A two-dimensional exciton moving across a magnetic field

An electron and a hole with mass ratio m_h/m_e = 4 have pseudomomentum K = 8 across a field B = 4, which puts their guiding centres K/B = 2 apart. In units with reduced mass and Coulomb coupling 1, their relative motion has H = ½(p + A)² + 1.28(x − 2)² + 1.28y² − 1/r, with A = (−1.2y, 1.2x). Enclose E, the lowest level, in the 2D continuum.

Bounds, including intermediate ones, are rounded outwards (lower ones down, upper ones up). Gaps and percentages come from the printed numbers.

Expanded, H = H₀ − 1/r with H₀ = ½p² + 2r² − 5.12x + 1.2L_z + 5.12. Its normal modes have Ω⁴ − 10.88Ω² + 6.5536 = 0, or Ω = 0.8 and 3.2. So its spectrum starts at E₀ = 2.

By the diamagnetic inequality, 0.44(p + A)² − 1/r ≥ −2/0.88. The rest of H is at least 0.5726, so E ≥ −1.7002. Giving 0.175p² to the attraction puts its level n = 1/2 at −2/0.35. Then H₀ − 0.175p² has Ω⁴ − 8.08Ω² + 1.3456 = 0, or Ω = 0.41245 and 2.8125; and a classical minimum of −2.2246, so it's at least −0.6122. Together, E ≥ −6.3265. From above, the trial function e^(−λr) with n, m = 1/2, 0 has ⟨H⟩ = 0.5λ² − 2λ + 5.12 + 3/λ², and λ = 2.4 gives E ≤ 3.7209.

To prove E ≥ ε, show that H − ε has no negative eigenvalue. For a share t of the kinetic energy, write H − ε = [t(p² + λ²)/2 − 1/r] + W. The bracket is diagonal in the Sturmians, which are Coulomb functions with the common exponent λ and ⟨1/r⟩ = 1. Its entries are tλn − 1, with n = radial nodes + |m| + ½, so only the first few are negative. If W ≥ 0, then W ≥ WP(PWP)⁻¹PW for any projector P (Aronszajn), and with P on a few Sturmians that leaves a finite matrix. For one function φ, with w = ⟨s, Wφ⟩ on each Sturmian s, the determinant changes sign, so that one negative eigenvalue is lifted, if ⟨φ, Wφ⟩ + Σw²/(tλn − 1) < 0. Sturmians left out of a table have w = 0.

Take t = 0.21, λ = 3.5 and ε = −0.5. Then H₀ − 0.105p² has Ω⁴ − 9.2Ω² + 2.9584 = 0, or Ω = 0.577639 and 2.97764; and a classical minimum of −0.900167, so it's at least 0.87747. That is at least ε + tλ²/2 = 0.78625, so W ≥ 0. For the single Sturmian φ with n, m = 1/2, 0, which L_z annihilates,
  Wφ = [1.3825/r − 0.505 + 2r² − 5.12x]φ.
The table has each operator's element between s and φ at λ = 1. By scaling, w is their sum with the weights −0.505/3.5 ≈ −0.14429, 2/3.5³ ≈ 0.046647 and −5.12/3.5² ≈ −0.41796, plus 1.3825 for s = φ.
s (n, m) | overlap | r² | x | w | tλn − 1 | w²/(tλn − 1)
1/2, 0 | 1/2 | 3/4 | 0 | 1.345 | −0.6325 | −2.860
3/2, 0 | −1/2 | −9/4 | 0 | −0.03281 | 0.1025 | 0.011
3/2, 1 | 0 | 0 | 3√2/8 | −0.2217 | 0.1025 | 0.4795
3/2, −1 | 0 | 0 | 3√2/8 | −0.2217 | 0.1025 | 0.4795
5/2, 0 | 0 | 9/4 | 0 | 0.1050 | 0.8375 | 0.013
5/2, 1 | 0 | 0 | −√6/8 | 0.1280 | 0.8375 | 0.01956
5/2, −1 | 0 | 0 | −√6/8 | 0.1280 | 0.8375 | 0.01956
7/2, 0 | 0 | −3/4 | 0 | −0.03499 | 1.5725 | 7.8e-4
The last column and ⟨φ, Wφ⟩ = 1.345 add up to −0.49 < 0. That lifts the bracket's only negative entry, so E ≥ −0.5.

Now P takes all Sturmians with n ≤ N. The upper bound is Rayleigh–Ritz's in the same shells, with its own λ, and both are checked in interval arithmetic.
N | functions | λ | t | lower | upper | gap/binding | seconds, given λ
1/2 | 1 | 3.5 | 0.21 | −0.5 | 3.8 | 7.9 | 0.01
3/2 | 4 | 3 | 0.15 | 0.60 | 2.9 | 4.2 | 0.02
5/2 | 9 | 3 | 0.11 | 1.00 | 2.6 | 2.9 | 0.01
9/2 | 25 | 4 | 0.057 | 1.28 | 2.08 | 1.5 | 0.02
13/2 | 49 | 5 | 0.037 | 1.387 | 1.76 | 0.68 | 0.02
19/2 | 100 | 5 | 0.0337 | 1.441 | 1.523 | 0.15 | 0.06
27/2 | 196 | 6 | 0.0248 | 1.4537 | 1.4587 | 0.0092 | 0.2
39/2 | 400 | 6 | 0.02477 | 1.454949 | 1.4549771 | 5.2e-5 | 1
51/2 | 676 | 8 | 0.01515 | 1.45496731 | 1.45496780 | 9.0e-7 | 4
The binding energy obeys 0.54503220 ≤ E₀ − E ≤ 0.54503269, and relative gaps use its lower end. The earlier lower bounds fall short of the best upper one by 579% (diamagnetic inequality), 1430% (shared kinetic energy) and 359% (one-function projection).

Perturbation theory from −2 adds 5.87 at first order, and −159/256 (|m| = 0) and −2.1504 (|m| = 1) at second order. Its total, 1.099, is below the best lower bound by 65% of the binding energy.

Keeping only the lowest angular momenta, at N = 27/2 and the same λ, with t searched afresh:
max abs(m) | its weight in ψ at N = 51/2 (uncertified) | lower | upper
0 | 0.0369 | −0.8 | 3.7
1 | 0.0849 | 0.48 | 2.9
2 | 0.1317 | 0.93 | 2.5
3 | 0.1676 | 1.16 | 2.20
4 | 0.1727 | 1.30 | 1.99

The best Ritz function's moments (uncertified), with the first trial's in brackets, are ⟨1/r⟩ ≈ 0.595 (4.80), ⟨x²⟩ ≈ 3.70 (0.130), ⟨y²⟩ ≈ 0.236 (0.130), ⟨x⟩ ≈ 1.85 (0) and ⟨L_z⟩ ≈ −4.11 (0).

Varying K/B, which leaves E₀ the same:
K/B | binding at least | at most
0.2 | 3.41561 | 3.41594
1.2 | 1.93534 | 1.93536
2 | 0.54503 | 0.54504
2.6 | 0.3947 | 0.3985

The lowest level of H + gx is concave in g, and its slope is the mean ⟨x⟩. So the chords between lower bounds at ±g and E ≤ 1.45496780 enclose that mean.
g | lower at g | lower at −g | mean ≥ | ≤
2 | 3.32877362 | −3.15289000 | 0.9 | 2.4
0.2 | 1.81264948 | 1.07510352 | 1.78 | 1.90
0.02 | 1.49178694 | 1.41792761 | 1.840 | 1.853
The exciton's velocity is dE/dK = 0.64·(2 − ⟨x⟩), so 0.0940 ≤ dE/dK ≤ 0.1024, against 1.28 without the field.